# Superexchange as a rigorous lower bound: 5 electrons in 4 orbitals of the radical [CH2]C(S)Cl with its C2–S bond stretched to 2.30 Å

The radical C₂H₄ClS (SMILES [CH2]C(S)Cl, with its heavy atoms numbered from the left), with its C2–S bond stretched from 1.98 to 2.30 Å. We keep 5 electrons in 4 atom-centred combinations of ROHF/cc-pVDZ orbitals of the doublet, and freeze the other 44. They are 1 = sp(C2→S), 2 = p(S→C2), 3 = p(S), 4 = p(C1). Only the Coulomb integrals (pp|qq) and the larger exchange integrals (pq|pq) are kept, and the mean field of the others is included in h.

H = Σ h_pq E_pq + ½ Σ (pq|rs) (E_pq E_rs − δ_qr E_ps), where E_pq = a†_p↑ a_q↑ + a†_p↓ a_q↓. It is defined by these rounded integrals, in millihartree, with h_pq = h_qp and (pq|rs) = (qp|rs) = (rs|pq). Any others are zero.
h11 = −1573, h22 = −1785, h33 = −1680, h44 = −1231, h12 = −152, h13 = 10, h14 = −123, h23 = −2, h24 = −4, h34 = −23
(11|11) = 674, (11|22) = 310, (11|33) = 243, (11|44) = 308, (22|22) = 502, (22|33) = 422, (22|44) = 191, (33|33) = 465, (33|44) = 172, (44|44) = 569
(23|23) = 30

Proved bounds are rounded outwards, and the gaps between them come from the printed numbers. Means, estimates and other approximate numbers below are rounded one at a time, so a list of them can miss its exact total in the last digit, and one that shows as zero may just be small. The bounds and gains that are used to compare choices come from unrounded coefficients, so a proof with rounded ones can differ from them. Choices that are combined are tuned again together, so their gains do not simply add.

The aim is to bound the lowest energy E of 5 electrons from below, starting from the limit of weak hopping. Write n_p = E_pp, T_pq = E_pq + E_qp and S_p for the spin in orbital p, with numbers in place of subscripts, as in T12.

## Charges, spins and hops

An exchange integral K = (pq|pq) contributes −2K S_p·S_q − ½ K n_p n_q, and also moves a pair between the occupations (n_p, n_q) = (2, 0) and (0, 2) with the amplitude K. Adding K to the energy of each of those two makes that pair hopping a square. Dropping these squares leaves
H ≥ D − 152 T12 + 10 T13 − 123 T14 − 2 T23 − 4 T24 − 23 T34 − 60 S2·S3,
where D depends only on the occupations. It is Σ h_pp n_p, plus (pp|pp) for each doubly occupied orbital, plus ((pp|qq) − ½ K) n_p n_q for each p < q, less K where they hold (2, 0) or (0, 2).

Writing the occupations of orbitals 1 to 4 in a row, D is lowest for 1121, where it is −5031. If the hops t T_pq between two singly occupied orbitals lead to occupations that are higher by Δ and Δ′, second-order perturbation theory lowers their singlet by J ≈ 2t²/Δ + 2t²/Δ′. That is Anderson's superexchange, which is an estimate and not a bound.

| hop | t | rise in D | estimated J |
| --- | --- | --- | --- |
| T12 | −152 | 335 (to 2021), 191 (to 0221) | 379.9 |
| T13 | 10 | 355 (to 2111) | none |
| T14 | −123 | 285 (to 2120), 342 (to 0122) | 194.6 |
| T23 | −2 | 18 (to 1211) | none |
| T24 | −4 | 229 (to 1220), 430 (to 1022) | 0.2 |
| T34 | −23 | 402 (to 1112) | none |

## A trial state

H is small enough to diagonalize numerically, so we use the ground state to choose the total spin and up to six ways to pair the spins. Start from a spin state Φ with the occupations 1121, creating the electrons in the order of their orbitals. A bracket [pq] means that the spins of p and q are ↑↓ − ↓↑, and any other lone spin is up. Then mix in the hops, with amplitudes that are tuned between 0 and twice the estimate −t/Δ, and rounded:
Φ = 5[12] + 3[14]
X = 0.44 E12 + 0.68 E21 − 0.06 E13 + 0.49 E14 + 0.39 E41 + 0.01 E23 + 0.02 E42 + 0.07 E43
ψ = (1 + X + X²/2) Φ
Summing exactly over its determinants gives, for the main couplings and hops,
⟨S1·S2⟩ ≈ −0.39, ⟨S1·S4⟩ ≈ −0.22
⟨T12⟩ ≈ 1.51, ⟨T14⟩ ≈ 0.97
The hops contribute −353.4 to its energy and the rest of H −4931.1, both rounded up, so E ≤ −5284.5.

## Completing the square on each hop

When orbitals p and q hold two electrons, T_pq connects only their singlet |s⟩ to |20⟩ and |02⟩, each with the amplitude √2. For any α, α′ > 0 take the vectors x = α|20⟩ + √2 t|s⟩ and y = α′|02⟩ + √2 t|s⟩. The nonnegative operator xx†/α + yy†/α′ is then that part of t T_pq, plus α|20⟩⟨20| + α′|02⟩⟨02| + J|s⟩⟨s|. When they hold one or three electrons, T_pq has the eigenvalues ±1, so t T_pq + |t| ≥ 0. Altogether,
t T_pq ≥ −F(n_p, n_q) − J |s⟩⟨s|, with J = 2t²/α + 2t²/α′,
where F(2, 0) = α, F(0, 2) = α′, F = |t| when n_p + n_q is odd, and F = 0 otherwise. On singly occupied orbitals |s⟩⟨s| = ¼ − S_p·S_q.

A larger α gives a smaller J, but it is taken from the energy of the ionic occupations, which mustn't sink below the rest. So α can be about Δ, less |t| for each other hop that the transfer leaves with an odd number of electrons, plus the spin energy that the transfer destroys. Occupations with two transfers limit the sum of two α, and at a fixed sum, Σ t²/α is least with each α in proportion to |t|. These values were tuned numerically, and each J is rounded up. To allow for rounding, the tuning for a proof keeps 1.5 millihartree to spare on all the occupations but those of Φ.

| hop | Σ of the sizes of the other hops at its ends | α | α′ | J |
| --- | --- | --- | --- | --- |
| T12 | 139 | 528 | 289 | 247.5 |
| T13 | 300 | 652 | 95 | 2.5 |
| T14 | 189 | 404 | 309 | 172.9 |
| T23 | 189 | 0.3 | 0.1 | 106.7 |
| T24 | 300 | 19 | 114 | 2 |
| T34 | 139 | 57 | 516 | 20.7 |

A hop that has an odd number of electrons in 1121 itself would lose a whole |t| there. But its two values of F need only have a product of at least t², so tune those too:
T13: F(2, 1) = 237 and F(1, 2) = 0.5
T23: F(2, 1) = 1.9 and F(1, 2) = 2.2
T34: F(1, 2) = 36 and F(2, 1) = 14.7

Now H is at least D − Σ F plus spin terms. These are −J/4 for each hop whose orbitals are both singly occupied, and the Heisenberg model
247.5 S1·S2 + 2.5 S1·S3 + 172.9 S1·S4 + 46.7 S2·S3 + 2 S2·S4 + 20.7 S3·S4

## Bounding the spins

In 1121 only orbitals 1, 2 and 4 have spins, so concentrate on the couplings among those, and bound each of the others by itself. Each S_p·S_q lies between −¾ and ¼, which gives about −316.8. But a spin can't satisfy all its couplings at once, so split the model into clusters and bound each whole. Three spins with the couplings a, b and c have their lowest doublet at −(a + b + c)/4 − ½ √(a² + b² + c² − ab − bc − ca), because adding (a + b + c)/4 leaves an operator whose square is constant on doublets.

- 247.5 S1·S2 + 172.9 S1·S4 + 2 S2·S4 has a, b, c = 247.5, 172.9, 2, so the lowest doublet is near −214.6 and the state with all spins up near 105.6. It is at least −214.6.

With −J/4 for each hop between lone spins, summed and rounded down, the spin terms in 1121 are at least −214.6 − 105.6 = −320.2.

## Checking the occupations

An empty or doubly occupied orbital has no spin, so it drops out of its clusters, and what is left of each is bounded in the same way, rounding down. What remains is a classical problem: to find the lowest total among the 16 ways to occupy the orbitals. The closest contenders are these.

| occupations | D − D(1121) | Σ F | spin terms, at least | total |
| --- | --- | --- | --- | --- |
| 1121 | 0 | 17.4 | −320.2 | −337.6 |
| 1211 | 18 | 157.9 | −196.3 | −336.2 |
| 0221 | 191 | 525.7 | 0 | −334.7 |
| 2120 | 285 | 619.2 | 0 | −334.2 |
| 0212 | 312 | 645.9 | 0 | −333.9 |
| 2021 | 335 | 669.8 | 0 | −334.8 |
| 2210 | 351 | 684.9 | 0 | −333.9 |
| 1202 | 467 | 801.3 | 0 | −334.3 |
| 2201 | 468 | 802.3 | 0 | −334.3 |

The other 7 have totals of at least −241.6. Hence E ≥ −5031 − 337.6 = −5368.6.

The lower bound is at most 84.1 below the upper bound. Evaluating each nonnegative part in ψ shows where that slack lies.

| part | slack |
| --- | --- |
| the squares for T12 | 9.5 |
| the squares for T14 | 16.5 |
| the squares for the weaker hops | 38.5 |
| the squares for pair hopping | 2.3 |
| the bounds on the spin terms | 0.4 |
| occupations whose total isn't the lowest | 16.9 |

## Letting α depend on the other orbitals

A transfer can cost much less once other electrons have moved, and a single α has to respect the cheapest case. The least rise in D for each of the main hops between lone spins, first from 1121 and then from any occupations with one electron at each of its ends, is: T12, 191 and −90; T14, 285 and 285; T24, 229 and −4.

The other orbitals' occupations commute with T_pq, so its squares may depend on them. When they differ from those in 1121, use other values β and β′ in place of α and α′. The singlet then costs 2t²/β + 2t²/β′, and any excess over J, rounded up, becomes F(1, 1).

With everything optimized again and nothing rounded, the bound would be about −5366.8 without any β. From there, using β for one hop would gain (computed, not proved): T12, 24.8; T14, 16.4; T24, 0.0. Doing it for all of these would gain 24.8. A hop can help with others though not alone, so start from all of them, and leave out each in turn, smallest gain first, if nine tenths of that total remains. Do it for T12.

| hop | α | α′ | J | β, β′ and F(1, 1) |
| --- | --- | --- | --- | --- |
| T12 | 503 | 323 | 235 | 341, 117, 295.5 |
| T13 | 628 | 37 | 5.8 | none |
| T14 | 367 | 456 | 148.9 | none |
| T23 | 0.2 | 1.8 | 44.5 | none |
| T24 | 6.9 | 7 | 9.3 | none |
| T34 | 68 | 492 | 17.8 | none |

T13: F(2, 1) = 262 and F(1, 2) = 0.4
T23: F(2, 1) = 1.2 and F(1, 2) = 3.4
T34: F(1, 2) = 37 and F(2, 1) = 14.3

The clusters become
- 235 S1·S2 + 148.9 S1·S4 + 9.3 S2·S4 has a, b, c = 235, 148.9, 9.3, so the lowest doublet is near −196.9 and the state with all spins up near 98.3. It is at least −197.

With −J/4 for each hop between lone spins, summed and rounded down, the spin terms in 1121 are at least −197 − 98.3 = −295.3.

| occupations | D − D(1121) | Σ F | spin terms, at least | total |
| --- | --- | --- | --- | --- |
| 1121 | 0 | 18.1 | −295.3 | −313.4 |
| 1211 | 18 | 157.2 | −172.7 | −311.9 |
| 0221 | 191 | 501.3 | 0 | −310.3 |
| 2120 | 285 | 594.4 | 0 | −309.4 |
| 0212 | 312 | 621.2 | 0 | −309.2 |
| 2021 | 335 | 646.1 | 0 | −311.1 |
| 0122 | 342 | 652.4 | 0 | −310.4 |
| 1112 | 402 | 459.5 | −256 | −313.5 |
| 1202 | 467 | 777.2 | 0 | −310.2 |
| 2201 | 468 | 778.2 | 0 | −310.2 |

The other 6 have totals of at least −309.1. Hence E ≥ −5031 − 313.5 = −5344.5.

The lower bound is at most 60.0 below the upper bound. Evaluating each nonnegative part in ψ shows where that slack lies.

| part | slack |
| --- | --- |
| the squares for T12 | 6.8 |
| the squares for T14 | 11.2 |
| the squares for the weaker hops | 27.1 |
| the squares for pair hopping | 2.3 |
| the bounds on the spin terms | 0.5 |
| occupations whose total isn't the lowest | 12.1 |

## Result

So −5344.5 ≤ E ≤ −5284.5 is proved for this Hamiltonian. The window is 60.0 millihartree wide. Diagonalizing in floating point gives E ≈ −5286.1, which isn't part of the proof.

# The same method for 5 electrons in 4 orbitals of the radical [CH2]C(S)Cl with its C2–S bond stretched to 3.25 Å

The radical C₂H₄ClS (SMILES [CH2]C(S)Cl, with its heavy atoms numbered from the left), with its C2–S bond stretched from 1.98 to 3.25 Å. Bond lengths in Å: C1–C2 1.42. We keep 5 electrons in 4 atom-centred combinations of ROHF/cc-pVDZ orbitals of the doublet, and freeze the other 44. They are 1 = p(C1), 2 = p(C2), 3 = p(S), 4 = p′(S). Only the Coulomb integrals (pp|qq) and the larger exchange integrals (pq|pq) are kept, and the mean field of the others is included in h.

H = Σ h_pq E_pq + ½ Σ (pq|rs) (E_pq E_rs − δ_qr E_ps), where E_pq = a†_p↑ a_q↑ + a†_p↓ a_q↓. It is defined by these rounded integrals, in millihartree, with h_pq = h_qp and (pq|rs) = (qp|rs) = (rs|pq). Any others are zero.
h11 = −1103, h22 = −1287, h33 = −1566, h44 = −1595, h12 = −133, h13 = −6, h14 = 4, h23 = 10, h24 = 36
(11|11) = 588, (11|22) = 318, (11|33) = 133, (11|44) = 140, (22|22) = 613, (22|33) = 171, (22|44) = 185, (33|33) = 468, (33|44) = 421, (44|44) = 480
(34|34) = 26

The aim is to bound the lowest energy E of 5 electrons from below, starting from the limit of weak hopping.

## Charges, spins and hops

An exchange integral K = (pq|pq) contributes −2K S_p·S_q − ½ K n_p n_q, and also moves a pair between the occupations (n_p, n_q) = (2, 0) and (0, 2) with the amplitude K. Adding K to the energy of each of those two makes that pair hopping a square. Dropping these squares leaves
H ≥ D − 133 T12 − 6 T13 + 4 T14 + 10 T23 + 36 T24 − 52 S3·S4,
where D depends only on the occupations. It is Σ h_pp n_p, plus (pp|pp) for each doubly occupied orbital, plus ((pp|qq) − ½ K) n_p n_q for each p < q, less K where they hold (2, 0) or (0, 2).

Writing the occupations of orbitals 1 to 4 in a row, D is lowest for 1121, where it is −4582.

| hop | t | rise in D | estimated J |
| --- | --- | --- | --- |
| T12 | −133 | 333 (to 2021), 232 (to 0221) | 258.7 |
| T13 | −6 | 462 (to 2111) | none |
| T14 | 4 | 497 (to 2120), 265 (to 0122) | 0.2 |
| T23 | 10 | 386 (to 1211) | none |
| T24 | 36 | 414 (to 1220), 283 (to 1022) | 15.4 |

## A trial state

H is small enough to diagonalize numerically, so we use the ground state to choose the total spin and up to six ways to pair the spins. Start from a spin state Φ with the occupations 1121, creating the electrons in the order of their orbitals. A bracket [pq] means that the spins of p and q are ↑↓ − ↓↑, and any other lone spin is up. Then mix in the hops, with amplitudes that are tuned between 0 and twice the estimate −t/Δ, and rounded:
Φ = [12]
X = 0.36 E12 + 0.45 E21 + 0.02 E13 − 0.03 E41 − 0.03 E23 − 0.09 E24 − 0.15 E42
ψ = (1 + X + X²/2) Φ
Summing exactly over its determinants gives, for the main couplings and hops,
⟨S1·S2⟩ ≈ −0.54
⟨T12⟩ ≈ 1.76, ⟨T24⟩ ≈ −0.20
The hops contribute −242.76 to its energy and the rest of H −4504.87, both rounded up, so E ≤ −4747.6.

## Completing the square on each hop

These values were tuned numerically, and each J is rounded up.

| hop | Σ of the sizes of the other hops at its ends | α | α′ | J |
| --- | --- | --- | --- | --- |
| T12 | 56 | 470 | 387 | 166.7 |
| T13 | 147 | 540 | 17 | 4.4 |
| T14 | 175 | 5.6 | 5.6 | 11.5 |
| T23 | 175 | 507 | 35 | 6.2 |
| T24 | 147 | 50 | 50 | 103.7 |

A hop that has an odd number of electrons in 1121 itself would lose a whole |t| there. But its two values of F need only have a product of at least t², so move most of the cost to the other side:
T13: F(2, 1) = 10 and F(1, 2) = 3.6
T23: F(2, 1) = 46 and F(1, 2) = 2.2

Now H is at least D − Σ F plus spin terms. These are −J/4 for each hop whose orbitals are both singly occupied, and the Heisenberg model
166.7 S1·S2 + 4.4 S1·S3 + 11.5 S1·S4 + 6.2 S2·S3 + 103.7 S2·S4 − 52 S3·S4

## Bounding the spins

In 1121 only orbitals 1, 2 and 4 have spins, so concentrate on the couplings among those, and bound each of the others by itself. Each S_p·S_q lies between −¾ and ¼, which gives about −211.4. But a spin can't satisfy all its couplings at once, so split the model into clusters and bound each whole.

- 166.7 S1·S2 + 11.5 S1·S4 + 103.7 S2·S4 has a, b, c = 166.7, 11.5, 103.7, so the lowest doublet is near −138.1 and the state with all spins up near 70.5. It is at least −138.1.

With −J/4 for each hop between lone spins, summed and rounded down, the spin terms in 1121 are at least −138.1 − 70.5 = −208.6.

## Checking the occupations

What remains is a classical problem: to find the lowest total among the 16 ways to occupy the orbitals. The closest contenders are these.

| occupations | D − D(1121) | Σ F | spin terms, at least | total |
| --- | --- | --- | --- | --- |
| 1121 | 0 | 5.8 | −208.6 | −214.4 |
| 1112 | 4 | 40 | −177.5 | −213.5 |
| 0221 | 232 | 444 | 0 | −212 |
| 0212 | 243 | 444.6 | 0 | −201.6 |
| 2012 | 330 | 540 | 0 | −210 |
| 2021 | 333 | 545 | 0 | −212 |
| 1202 | 438 | 650 | 0 | −212 |
| 2102 | 507 | 719 | 0 | −212 |

The other 8 have totals of at least 57.4. Hence E ≥ −4582 − 214.4 = −4796.4.

The lower bound is at most 48.8 below the upper bound.

| part | slack |
| --- | --- |
| the squares for T12 | 0.2 |
| the squares for T24 | 22.1 |
| the squares for the weaker hops | 12.8 |
| the squares for pair hopping | 0.1 |
| the bounds on the spin terms | 9.0 |
| occupations whose total isn't the lowest | 4.6 |

## Letting α depend on the other orbitals

The least rise in D for each of the main hops between lone spins, first from 1121 and then from any occupations with one electron at each of its ends, is: T12, 232 and 232; T14, 265 and −143; T24, 283 and −132.

The other orbitals' occupations commute with T_pq, so its squares may depend on them. When they differ from those in 1121, use other values β and β′ in place of α and α′.

With everything optimized again and nothing rounded, the bound would be about −4794.8 without any β. From there, using β for one hop would gain (computed, not proved): T12, 0.0; T14, 0.0; T24, 0.0. Doing it for all of these would gain 0.0. That is too little of the gap of 48.8 to be worth a second proof.

## Result

So −4796.4 ≤ E ≤ −4747.6 is proved for this Hamiltonian. The window is 48.8 millihartree wide. Diagonalizing in floating point gives E ≈ −4747.8, which isn't part of the proof.

# The same method for 7 electrons in 6 orbitals of nitrogen difluoride with its F1–N and N–F3 bonds stretched to 2.55 Å

Nitrogen difluoride (F₂N, SMILES F[N]F, with its heavy atoms numbered from the left), with its F1–N and N–F3 bonds stretched from 1.33 to 2.55 Å. It lies in the yz plane. We keep 7 electrons in 6 atom-centred combinations of ROHF/6-31G orbitals of the doublet, and freeze the other 18. They are 1 = p(F1→N), 2 = p(N→F1), 3 = p(N→F3), 4 = p(F3→N), 5 = p(F1), 6 = px(N). Only the Coulomb integrals (pp|qq) and the larger exchange integrals (pq|pq) are kept, and the mean field of the others is included in h.

H = Σ h_pq E_pq + ½ Σ (pq|rs) (E_pq E_rs − δ_qr E_ps), where E_pq = a†_p↑ a_q↑ + a†_p↓ a_q↓. It is defined by these rounded integrals, in units of 10 millihartree, with h_pq = h_qp and (pq|rs) = (qp|rs) = (rs|pq). Any others are zero.
h11 = −320, h22 = −266, h33 = −263, h44 = −190, h55 = −322, h66 = −266, h12 = −4, h34 = −4, h35 = −1
(11|11) = 87, (11|22) = 24, (11|33) = 21, (11|44) = 14, (11|55) = 81, (11|66) = 21, (22|22) = 70, (22|33) = 63, (22|44) = 21, (22|55) = 22, (22|66) = 66, (33|33) = 70, (33|44) = 24, (33|55) = 20, (33|66) = 66, (44|44) = 87, (44|55) = 13, (44|66) = 21, (55|55) = 92, (55|66) = 20, (66|66) = 76
(15|15) = 4, (23|23) = 4, (26|26) = 4, (36|36) = 4

The aim is to bound the lowest energy E of 7 electrons from below, starting from the limit of weak hopping.

## Charges, spins and hops

An exchange integral K = (pq|pq) contributes −2K S_p·S_q − ½ K n_p n_q, and also moves a pair between the occupations (n_p, n_q) = (2, 0) and (0, 2) with the amplitude K. Adding K to the energy of each of those two makes that pair hopping a square. Dropping these squares leaves
H ≥ D − 4 T12 − 4 T34 − T35 − 8 S1·S5 − 8 S2·S3 − 8 S2·S6 − 8 S3·S6,
where D depends only on the occupations. It is Σ h_pp n_p, plus (pp|pp) for each doubly occupied orbital, plus ((pp|qq) − ½ K) n_p n_q for each p < q, less K where they hold (2, 0) or (0, 2).

Writing the occupations of orbitals 1 to 6 in a row, D is lowest for 111121, where it is −1214.

| hop | t | rise in D | estimated J |
| --- | --- | --- | --- |
| T12 | −4 | 33 (to 201121), 72 (to 021121) | 1.41 |
| T34 | −4 | 77 (to 112021), 32 (to 110221) | 1.42 |
| T35 | −1 | 73 (to 112111) | none |

## A trial state

H is small enough to diagonalize numerically, so we use the ground state to choose the total spin and up to six ways to pair the spins. Start from a spin state Φ with the occupations 111121, creating the electrons in the order of their orbitals. A bracket [pq] means that the spins of p and q are ↑↓ − ↓↑, and any other lone spin is up. Then mix in the hops, with amplitudes that are tuned between 0 and twice the estimate −t/Δ, and rounded:
Φ = 5[12][34] + 4[16][24] − 4[13][46]
X = 0.11 E12 + 0.05 E21 + 0.05 E34 + 0.11 E43 + 0.01 E35
ψ = (1 + X + X²/2) Φ
Summing exactly over its determinants gives, for the main couplings and hops,
⟨S1·S2⟩ ≈ −0.47, ⟨S2·S3⟩ ≈ 0.24, ⟨S2·S6⟩ ≈ 0.24, ⟨S3·S4⟩ ≈ −0.47, ⟨S3·S6⟩ ≈ 0.24
⟨T12⟩ ≈ 0.45, ⟨T34⟩ ≈ 0.45
The hops contribute −3.588 to its energy and the rest of H −1218.146, both rounded up, so E ≤ −1221.73.

## Completing the square on each hop

These values were tuned numerically, and each J is rounded up.

| hop | Σ of the sizes of the other hops at its ends | α | α′ | J |
| --- | --- | --- | --- | --- |
| T12 | 0 | 9.5 | 45 | 4.08 |
| T34 | 1 | 73 | 29 | 1.55 |
| T35 | 4 | 32 | 1.5 | 1.4 |

A hop that has an odd number of electrons in 111121 itself would lose a whole |t| there. But its two values of F need only have a product of at least t², so move most of the cost to the other side:
T35: F(2, 1) = 1.9 and F(1, 2) = 0.53

Now H is at least D − Σ F plus spin terms. These are −J/4 for each hop whose orbitals are both singly occupied, and the Heisenberg model
4.08 S1·S2 − 8 S1·S5 − 8 S2·S3 − 8 S2·S6 + 1.55 S3·S4 + 1.4 S3·S5 − 8 S3·S6

## Bounding the spins

In 111121 only orbitals 1, 2, 3, 4 and 6 have spins, so concentrate on the couplings among those, and bound each of the others by itself. Each S_p·S_q lies between −¾ and ¼, which gives about −10.22. But a spin can't satisfy all its couplings at once, so split the model into clusters and bound each whole. The formula for three spins also gives the lowest singlet of four spins, with a, b, c = J12 + J34, J13 + J24, J14 + J23 in terms of their couplings. Every level of four spins that isn't a singlet appears among the four states with one spin down.

The α were tuned for the clusters 1234, 2346 and 1236, which came from an earlier search like the one below, but with the estimated J. Now search again with the tuned J, among the three connected sets of four spins.

| cluster of spins | its couplings, bounded separately | their mean in ψ | their lowest eigenvalue |
| --- | --- | --- | --- |
| 1234 | −6.22 | −4.51 | −5.34 |
| 1236 | −9.06 | −7.66 | −7.97 |
| 2346 | −7.16 | −6.48 | −6.69 |

The cluster 1236 gains the most. The table has at most the nine best, and only those are tried below. Clusters that overlap must share the couplings that they have in common, and the best shares are found numerically.
A further cluster would now gain: 1234, 0.22; 2346, 0.40. Add 2346.
A further cluster would now gain: 1234, 0.00. That is too little, so stop there.

- 4.08 S1·S2 − 5.3 S2·S3 − 9.3 S2·S6 − 2 S3·S6 has a, b, c = 2.08, −9.3, −5.3, so the lowest singlet is near −1.87, the lowest state with one spin down near −6.15 and the state with all spins up near −3.13. It is at least −6.16.
- −2.7 S2·S3 + 1.3 S2·S6 + 1.55 S3·S4 − 6 S3·S6 has a, b, c = −2.7, −6, 2.85, so the lowest singlet is near −2.41, the lowest state with one spin down near −2.58 and the state with all spins up near −1.46. It is at least −2.59.

These add up to −8.75, and the lowest eigenvalue of their sum is about −8.71 (computed). With −J/4 for each hop between lone spins, summed and rounded down, the spin terms in 111121 are at least −8.75 − 1.41 = −10.16.

## Checking the occupations

What remains is a classical problem: to find the lowest total among the 126 ways to occupy the orbitals. The closest contenders are these.

| occupations | D − D(111121) | Σ F | spin terms, at least | total |
| --- | --- | --- | --- | --- |
| 111121 | 0 | 0.53 | −10.16 | −10.69 |
| 211111 | 2 | 4 | −8.53 | −10.53 |
| 201112 | 5 | 9.5 | −2.96 | −7.46 |
| 202111 | 5 | 15.4 | 0 | −10.4 |
| 200212 | 30 | 39.5 | 0 | −9.5 |
| 020221 | 67 | 75.5 | 0 | −8.5 |
| 202021 | 73 | 82.5 | 0 | −9.5 |

The other 119 have totals of at least −5.5. Hence E ≥ −1214 − 10.69 = −1224.69.

The lower bound is at most 2.96 below the upper bound.

| part | slack |
| --- | --- |
| the squares for T12 | 1.43 |
| the squares for T34 | 0.05 |
| the squares for T35 | 0.52 |
| the squares for pair hopping | 0.01 |
| the bounds on the spin terms | 0.19 |
| occupations whose total isn't the lowest | 0.75 |
| rounding of the total and of the rows above | 0.01 |

## Letting α depend on the other orbitals

The least rise in D for each of the main hops between lone spins, first from 111121 and then from any occupations with one electron at each of its ends, is: T12, 33 and −176; T34, 32 and −45.

The other orbitals' occupations commute with T_pq, so its squares may depend on them. When they differ from those in 111121, use other values β and β′ in place of α and α′.

With everything optimized again and nothing rounded, and the shares fitted to all the occupations and not just to 111121, the bound would be about −1224.57 without any β. From there, using β for one hop would gain (computed, not proved): T12, 1.13; T34, 0.17. Doing it for all of these would gain 1.13. A hop can help with others though not alone, so start from all of them, and leave out each in turn, smallest gain first, if nine tenths of that total remains. Do it for T12.

| hop | α | α′ | J | β, β′ and F(1, 1) |
| --- | --- | --- | --- | --- |
| T12 | 37 | 44 | 1.6 | 9.6, 42, 2.5 |
| T34 | 72 | 28 | 1.59 | none |
| T35 | 84 | 6.3 | 0.35 | none |

T35: F(2, 1) = 0.79 and F(1, 2) = 1.27

The clusters become
- 1.6 S1·S2 − 4 S2·S3 − 6.8 S2·S6 − 1.2 S3·S6 has a, b, c = 0.4, −6.8, −4, so the lowest singlet is near −0.54, the lowest state with one spin down near −3.73 and the state with all spins up near −2.60. It is at least −3.74.
- −4 S2·S3 − 1.2 S2·S6 + 1.59 S3·S4 − 6.8 S3·S6 has a, b, c = −4, −6.8, 0.39, so the lowest singlet is near −0.54, the lowest state with one spin down near −3.73 and the state with all spins up near −2.60. It is at least −3.73.

With −J/4 for each hop between lone spins, summed and rounded down, the spin terms in 111121 are at least −7.47 − 0.8 = −8.27.

| occupations | D − D(111121) | Σ F | spin terms, at least | total |
| --- | --- | --- | --- | --- |
| 111121 | 0 | 1.27 | −8.27 | −9.54 |
| 211111 | 2 | 4 | −7.49 | −9.49 |
| 110122 | 5 | 12.8 | −1.6 | −9.4 |
| 202111 | 5 | 14.39 | 0 | −9.39 |
| 100222 | 29 | 38.3 | 0 | −9.3 |
| 200212 | 30 | 38.6 | 0 | −8.6 |
| 020221 | 67 | 76.3 | 0 | −9.3 |
| 202021 | 73 | 81.6 | 0 | −8.6 |
| 212101 | 85 | 92 | −2 | −9 |
| 202102 | 89 | 97.6 | 0 | −8.6 |

The other 116 have totals of at least −8.53. Hence E ≥ −1214 − 9.54 = −1223.54.

The lower bound is at most 1.81 below the upper bound.

| part | slack |
| --- | --- |
| the squares for T12 | 0.15 |
| the squares for T34 | 0.06 |
| the squares for T35 | 1.33 |
| the squares for pair hopping | 0.01 |
| the bounds on the spin terms | 0.05 |
| occupations whose total isn't the lowest | 0.21 |

## Result

So −1223.54 ≤ E ≤ −1221.73 is proved for this Hamiltonian. The window is 1.81 wide (about 18 millihartree). Diagonalizing in floating point gives E ≈ −1221.75, which isn't part of the proof.